Magnetization steps of spins 1 on an open chain of 8

All 8 sites have spin s = 1. H = Σ J Sᵢ·Sⱼ over 7 bonds:
J = 1 on 1–2, 2–3, 3–4, 4–5, 5–6, 6–7, 7–8
Bound the lowest energy E(S) of each total spin. With M the total Sᶻ, which M are provably the ground state's in H − hM?

Bounds on E(S) are rounded outwards (lower ones down, upper ones up), and the largest ε is rounded up. Gaps, steps and percentages come from the printed numbers.

The polarized state has E(8) = 7×1 = 7. A magnon Σ uᵢS⁻ᵢ lowers this by ε if εuᵢ = Σⱼ J sⱼ(uᵢ − uⱼ). Here Σⱼ J sⱼ is 1 on {1,8} and 2 on {2…7}, which leads to ε(ε − 2)(ε² − 4ε + 2)(ε⁴ − 8ε³ + 20ε² − 16ε + 2) = 0. The largest ε is the top root of ε⁴ − 8ε³ + 20ε² − 16ε + 2, just under 3.8478. With each spin split into 2s spins 1/2, magnons are bosons whose hard cores and SᶻSᶻ repulsion (J > 0) only raise the energy, so E(8 − k) ≥ 7 − 3.8478k, and ε is the saturation field.

For S = 1, split H − 0.25M into solvable pieces, whose minima add up to a lower bound. S(A) sums the spins on the sites A, and a ⊗ b → c gives the sizes of two spins and of their sum. M′ is a piece's own M:
  0.25 S₁·S₂ − 0.25M′ is least at 1 ⊗ 1 → 0: 0.25×(−2) − 0.25×0 = −0.5; likewise S₇·S₈
  0.25 S₃·S₄ − 0.25M′ is least at 1 ⊗ 1 → 0: 0.25×(−2) − 0.25×0 = −0.5; likewise S₅·S₆
  0.75 S₂·S(1,3) is least at 1 ⊗ 2 → 1: 0.75×(−3) = −2.25; likewise S₇·S(6,8)
  0.25 S₃·S(2,4) is least at 1 ⊗ 2 → 1: 0.25×(−3) = −0.75; likewise S₆·S(5,7)
  0.5 S₄·S(3,5) is least at 1 ⊗ 2 → 1: 0.5×(−3) = −1.5; likewise S₅·S(4,6)
Bonds in several pieces get their full J: 0.75 + 0.25 = 1 on 1–2, 2–3; 0.5 + 2×0.25 = 1 on 3–4; 2×0.5 = 1 on 4–5 (and bonds equivalent by symmetry). The pieces' fields total 0.25 on every site. The sum is −2×0.5 − 2×0.5 − 2×2.25 − 2×0.75 − 2×1.5 = −11, so at M = S, E(S) ≥ −11 + 0.25S.

A moment bound minimizes ⟨H⟩ requiring only ⟨O†O⟩ ≥ 0 for spin polynomials O of a given degree (at degree 3, scalars and vectors on connected sites), and that S² acts as S(S+1) in the moments used. From degree 2 it also uses two facts about a sector's lowest state: ⟨[H, Sᵢ·Sⱼ×Sₖ]⟩ = 0, and ⟨[O, [H, O]]⟩ ≥ 0 for O = Σ c Sᵢ·Sⱼ. At S = 1 the sizes are 16 (<0.1 s), 230 (<0.1 s) and 411 (0.2 s) moments. Certified bounds on E(S), with the pieces retuned for each S:
S | multiplets | magnons ≥ | pieces ≥ | degree 1 ≥ | degree 2 ≥ | degree 3 ≥ | trial ≤
7 | 7 | 3.152 | 3.000 | −2.553 | 2.962 | 3.149 | 3.153
6 | 28 | −0.696 | −1.000 | −5.625 | −0.500 | −0.314 | −0.274
5 | 76 | −4.544 | −5.000 | −8.213 | −3.433 | −3.254 | −3.169
4 | 154 | −8.392 | −7.500 | −10.324 | −5.863 | −5.680 | −5.584
3 | 238 | −12.239 | −9.500 | −11.953 | −7.804 | −7.640 | −7.550
2 | 280 | −16.087 | −10.500 | −13.084 | −9.233 | −9.126 | −9.049
1 | 232 | −19.935 | −10.750 | −13.731 | −9.996 | −9.949 | −9.922
0 | 91 | −23.783 | −11.000 | −14.001 | −10.174 | −10.134 | −10.124

Relative to the spectrum's width, about 7 + 10.124 = 17.124, the worst gaps to the trial energies are 80% for magnons (at S = 0), 11% for pieces (at S = 3), 33% for degree 1 (at S = 7), 1.6% for degree 2 (at S = 4) and 0.56% for degree 3 (at S = 4).

M = S is lowest wherever its trial energy − hS is below the lower bound − hS′ of every other spin S′. That proves these steps below saturation:
  M = 0 between h = 0 and −9.949 + 10.124 = 0.175
  M = 1 between h = −9.922 + 10.134 = 0.212 and −9.126 + 9.922 = 0.796
  M = 2 between h = −9.049 + 9.949 = 0.9 and −7.64 + 9.049 = 1.409
  M = 3 between h = −7.55 + 9.126 = 1.576 and −5.68 + 7.55 = 1.87
  M = 4 between h = −5.584 + 7.64 = 2.056 and −3.254 + 5.584 = 2.33
  M = 5 between h = −3.169 + 5.68 = 2.511 and −0.314 + 3.169 = 2.855
  M = 6 between h = −0.274 + 3.254 = 2.98 and 3.152 + 0.274 = 3.426
  M = 7 between h = 3.153 + 0.314 = 3.467 and 7 − 3.153 = 3.847
The widest of these, at 1/8 of the full M, spans 15% of the saturation field. The graph is bipartite, so Lieb–Mattis gives S = 0 at h = 0 without any numerics.